Testing eight moments of two boson modes

The a are boson annihilation operators. Does any state have these means?
  (a) ⟨a₁²⟩ = −0.2, ⟨a₁a₂³⟩ = −0.5, ⟨a₁†a₁⟩ = 1.2, ⟨a₂†a₂⟩ = 0, ⟨a₂†³a₁⟩ = 0.7, ⟨a₂†²a₂²⟩ = 0.3, ⟨a₂†a₁²a₂⟩ = 0.3, ⟨a₁†a₂†a₁a₂⟩ = 0.8
  (b) ⟨a₁²⟩ = 0.7, ⟨a₁a₂³⟩ = −0.4, ⟨a₁†a₁⟩ = 0.85, ⟨a₂†a₂⟩ = 0.65, ⟨a₂†³a₁⟩ = 0.9, ⟨a₂†²a₂²⟩ = 0.6, ⟨a₂†a₁²a₂⟩ = 0.1, ⟨a₁†a₂†a₁a₂⟩ = 0.95
  (c) ⟨a₁²⟩ = −0.6, ⟨a₁a₂³⟩ = 0.8, ⟨a₁†a₁⟩ = 0.6, ⟨a₂†a₂⟩ = 1.5, ⟨a₂†³a₁⟩ = 0.1, ⟨a₂†²a₂²⟩ = 0.3, ⟨a₂†a₁²a₂⟩ = 0, ⟨a₁†a₂†a₁a₂⟩ = 0
  (d) ⟨a₁²⟩ = 0.14, ⟨a₁a₂³⟩ = −0.5, ⟨a₁†a₁⟩ = 1.06, ⟨a₂†a₂⟩ = 0.04, ⟨a₂†³a₁⟩ = 0.5, ⟨a₂†²a₂²⟩ = 0.2, ⟨a₂†a₁²a₂⟩ = 0.1, ⟨a₁†a₂†a₁a₂⟩ = 0.62

(a) For A = x₁·a₁†a₂† + x₂·a₂†a₁ + x₃·a₂² with real x, every state has ⟨A†A⟩ = xᵀMx ≥ 0. Here Mᵢⱼ is the real part of ⟨Oᵢ†Oⱼ⟩, for the operators O in A. The given means are real, so the adjoint of each operator has the same mean:
  M₁₁ = 1 + ⟨a₁†a₁⟩ + ⟨a₂†a₂⟩ + ⟨a₁†a₂†a₁a₂⟩; M₁₂ = ⟨a₁²⟩ + ⟨a₂†a₁²a₂⟩; M₁₃ = ⟨a₁a₂³⟩
  M₂₂ = ⟨a₁†a₁⟩ + ⟨a₁†a₂†a₁a₂⟩; M₂₃ = ⟨a₂†³a₁⟩
  M₃₃ = ⟨a₂†²a₂²⟩
With the given numbers, M = [[3, 0.1, −0.5], [0.1, 2, 0.7], [−0.5, 0.7, 0.3]]. No principal 2 × 2 minor is negative. Completing squares,
  10xᵀMx = (1/3)(−5x₁ + 7x₂ + 3x₃)² + (1/33)(38x₁ + 11x₂)² − (243/11)x₁².

The squared forms are independent, so a negative coefficient makes xᵀMx negative for some x, and no state has these means. For example, A = −2a₂†a₁ + a₁†a₂† + 5a₂² demands 1 − 4⟨a₁²⟩ + 5⟨a₁†a₁⟩ + ⟨a₂†a₂⟩ + 10⟨a₁a₂³⟩ − 20⟨a₂†³a₁⟩ − 4⟨a₂†a₁²a₂⟩ + 5⟨a₁†a₂†a₁a₂⟩ + 25⟨a₂†²a₂²⟩ ≥ 0, but 1 − 4·(−0.2) + 5·1.2 + 10·(−0.5) − 20·0.7 − 4·0.3 + 5·0.8 + 25·0.3 = −0.9.

(b) With the given numbers, M = [[3.45, 0.8, −0.4], [0.8, 1.8, 0.9], [−0.4, 0.9, 0.6]]. Completing squares,
  20xᵀMx = (1/3)(−4x₁ + 9x₂ + 6x₃)² + (1/9)(28x₁ + 9x₂)² − (211/9)x₁².

No state has these means: A = −2a₂†a₁ + a₁†a₂† + 3a₂² demands 1 − 4⟨a₁²⟩ + 5⟨a₁†a₁⟩ + ⟨a₂†a₂⟩ + 6⟨a₁a₂³⟩ − 12⟨a₂†³a₁⟩ − 4⟨a₂†a₁²a₂⟩ + 5⟨a₁†a₂†a₁a₂⟩ + 9⟨a₂†²a₂²⟩ ≥ 0, but 1 − 4·0.7 + 5·0.85 + 0.65 + 6·(−0.4) − 12·0.9 − 4·0.1 + 5·0.95 + 9·0.6 = −0.35.

(c) With the given numbers, M = [[3.1, −0.6, 0.8], [−0.6, 0.6, 0.1], [0.8, 0.1, 0.3]]. Completing squares,
  10xᵀMx = (1/3)(8x₁ + x₂ + 3x₃)² + (1/51)(−26x₁ + 17x₂)² − (61/17)x₁².

No state has these means: A = a₂†a₁ + a₁†a₂† − 3a₂² demands 1 + 2⟨a₁²⟩ + 2⟨a₁†a₁⟩ + ⟨a₂†a₂⟩ − 6⟨a₁a₂³⟩ − 6⟨a₂†³a₁⟩ + 2⟨a₂†a₁²a₂⟩ + 2⟨a₁†a₂†a₁a₂⟩ + 9⟨a₂†²a₂²⟩ ≥ 0, but 1 + 2·(−0.6) + 2·0.6 + 1.5 − 6·0.8 − 6·0.1 + 9·0.3 = −0.2.

(d) With the given numbers, M = [[2.72, 0.24, −0.5], [0.24, 1.68, 0.5], [−0.5, 0.5, 0.2]]. Completing squares,
  50xᵀMx = (5/2)(−5x₁ + 5x₂ + 2x₃)² + (1/86)(149x₁ + 43x₂)² − (7940/43)x₁².

No state has these means: A = −a₂†a₁ + a₁†a₂† + 3a₂² demands 1 − 2⟨a₁²⟩ + 2⟨a₁†a₁⟩ + ⟨a₂†a₂⟩ + 6⟨a₁a₂³⟩ − 6⟨a₂†³a₁⟩ − 2⟨a₂†a₁²a₂⟩ + 2⟨a₁†a₂†a₁a₂⟩ + 9⟨a₂†²a₂²⟩ ≥ 0, but 1 − 2·0.14 + 2·1.06 + 0.04 + 6·(−0.5) − 6·0.5 − 2·0.1 + 2·0.62 + 9·0.2 = −0.28.